The ground-state spin of Mn₈ as a singly bridged double cubane

Sites 1, 2, 3 are Mn²⁺ (s = 5/2); sites 4, 5 are Mn⁴⁺ (s = 3/2); sites 6, 7, 8 are Mn³⁺ (s = 2). H = Σ J Sᵢ·Sⱼ over 13 bonds (model values, cm⁻¹):
J = 30 on 5–6, 5–7, 5–8
J = 10 on 4–5
J = 8 on 1–4, 2–4, 3–4
J = 4 on 1–2, 1–3, 2–3, 6–7, 6–8, 7–8
Without diagonalizing, which total spin from 1/2 to 33/2 has the least energy E(S)? M is the total Sᶻ.

Bounds are rounded outwards (lower ones down, upper ones up). Differences and the percentage come from the printed bounds.

Lieb–Mattis fails on the loop 1–2–3–1, with its 3 antiferromagnetic bonds. A best collinear state turns 2, 3, 5 down and frustrates 1–4, 2–3, 6–7, 6–8, 7–8, for an energy −505.5 + 2×103 = −299.5 and |M| = 7/2.

S(A) sums the spins on the sites A, and a ⊗ b → c gives the sizes of two spins and of their sum. In a coupled state Sᵢ acts as gᵢS(A) (projection theorem), with g = 1 at first. Joining A to B adds the energy K times the product S(A)·S(B), where K = Σ J gᵢgⱼ over the bonds between them:
  Align S(1,3) to 5: g = 1/2, inner bonds 4×6.25 = 25.
  Align S(6,7,8) to 6: g = 1/3, inner bonds 3×4×4 = 48.
  S₅ with S(6,7,8), 3/2 ⊗ 6 → 9/2: product (24.75 − 3.75 − 42)/2 = −10.5, K = 3×30×(1/3) = 30, energy −315; g scales by (3.75 − 10.5)/24.75 = −3/11 and 14/11.
  S₂ with S(5,6,7,8), 5/2 ⊗ 9/2 → 7: product (56 − 8.75 − 24.75)/2 = 11.25, K = 0, energy 0; g scales by (8.75 + 11.25)/56 = 5/14 and 9/14.
  S(1,3) with S₄, 5 ⊗ 3/2 → 7/2: product (15.75 − 30 − 3.75)/2 = −9, K = 2×8×(1/2) = 8, energy −72; g scales by (30 − 9)/15.75 = 4/3 and −1/3.
  S(1,3,4) with S(2,5,6,7,8), 7/2 ⊗ 7 → 7/2: product (15.75 − 15.75 − 56)/2 = −28, K = 2×4×(5/14)×(2/3) + 8×(−1/3)×(5/14) + 10×(−1/3)×(−27/154) = 355/231, energy −1420/33.
So min E ≤ 25 + 48 − 315 − 72 − 1420/33 = −11782/33, with S = 7/2. A matrix-product state certifies E(7/2) ≤ −360.44. Any sector with a lower bound above that is out.

Split H − 20M into solvable pieces, whose minima add up to a lower bound. M′ is a piece's own M:
  4 S₄·S(1,2,3) is least at 3/2 ⊗ 15/2 → 6: 4×(−12.75) = −51
  16 S₅·S(6,7,8) − 2M′ is least at 3/2 ⊗ 6 → 9/2: 16×(−10.5) − 2×(9/2) = −177
  10 S₅·S(4,6,7,8) is least at 3/2 ⊗ 15/2 → 6: 10×(−12.75) = −127.5
  2 S(1,2,3,4)² − 20M′ is least at spin 4: 2×20 − 20×4 = −40
  2 S(5,6,7,8)² − 18M′ is least at spin 7/2: 2×15.75 − 18×(7/2) = −31.5
Bonds in several pieces get their full J: 2×4 = 8 on 1–4; 16 + 10 + 4 = 30 on 5–6. The pieces' fields total 20 on 1, 2, 3, 4; 18 + 2 = 20 on 5, 6, 7, 8. Subtract the squares' s(s+1) terms, 103.5. The sum is −51 − 177 − 127.5 − 40 − 31.5 − 103.5 = −530.5, so at M = S, E(S) ≥ −530.5 + 20S. That reaches −360.44 at S ≈ 8.503, and excludes S ≥ 19/2.

A moment bound minimizes ⟨H⟩ requiring only ⟨O†O⟩ ≥ 0 for spin polynomials O of a given degree (at degree 3, scalars and vectors on connected sites), and that S² acts as S(S+1) in the moments used. Optimality adds two facts about a sector's lowest state: ⟨[H, Sᵢ·Sⱼ×Sₖ]⟩ = 0, and ⟨[O, [H, O]]⟩ ≥ 0 for O = Σ c Sᵢ·Sⱼ. Certified bounds on E(S) (costs are for S = 7/2), with a dash where one wasn't run:
S | multiplets | degree 1 (8 moments, <0.1 s) ≥ | degree 2 (65, <0.1 s) ≥ | + optimality (65, 0.2 s) ≥ | + degree 3 (204, 0.5 s) ≥ | trial ≤
1/2 | 2084 | −461.29 | −345.50 | – | – | –
3/2 | 3867 | −470.18 | −354.84 | – | – | –
5/2 | 5116 | −474.38 | −359.92 | −359.92 | −359.87 | −359.86
7/2 | 5713 | −474.43 | −360.55 | −360.55 | −360.45 | −360.44
9/2 | 5670 | −470.42 | −356.38 | −356.38 | −356.20 | −356.16
11/2 | 5110 | −462.38 | −349.18 | – | – | –
13/2 | 4223 | −451.10 | −340.52 | – | – | –
15/2 | 3212 | −437.89 | −330.04 | – | – | –
17/2 | 2248 | −422.69 | −317.03 | – | – | –
The spins not listed are already excluded.

Degree 1 removes none; degree 2 removes S = 1/2, 3/2, 5/2 and 9/2 to 17/2. E(7/2) is enclosed to 0.01 cm⁻¹ (0.0028% of 360.44). So the ground state has S = 7/2, as the collinear state suggests. The lowest level of another spin lies between −359.87 + 360.44 = 0.57 and −359.86 + 360.45 = 0.59 cm⁻¹ higher.

Uncertified mean ⟨Sᶻᵢ⟩ at M = S = 7/2 in the last relaxation (trial state in brackets): −0.60 (−0.60) on {1,2,3}, 1.07 (1.07) on {4}, −1.17 (−1.17) on {5}, 1.80 (1.80) on {6,7,8}.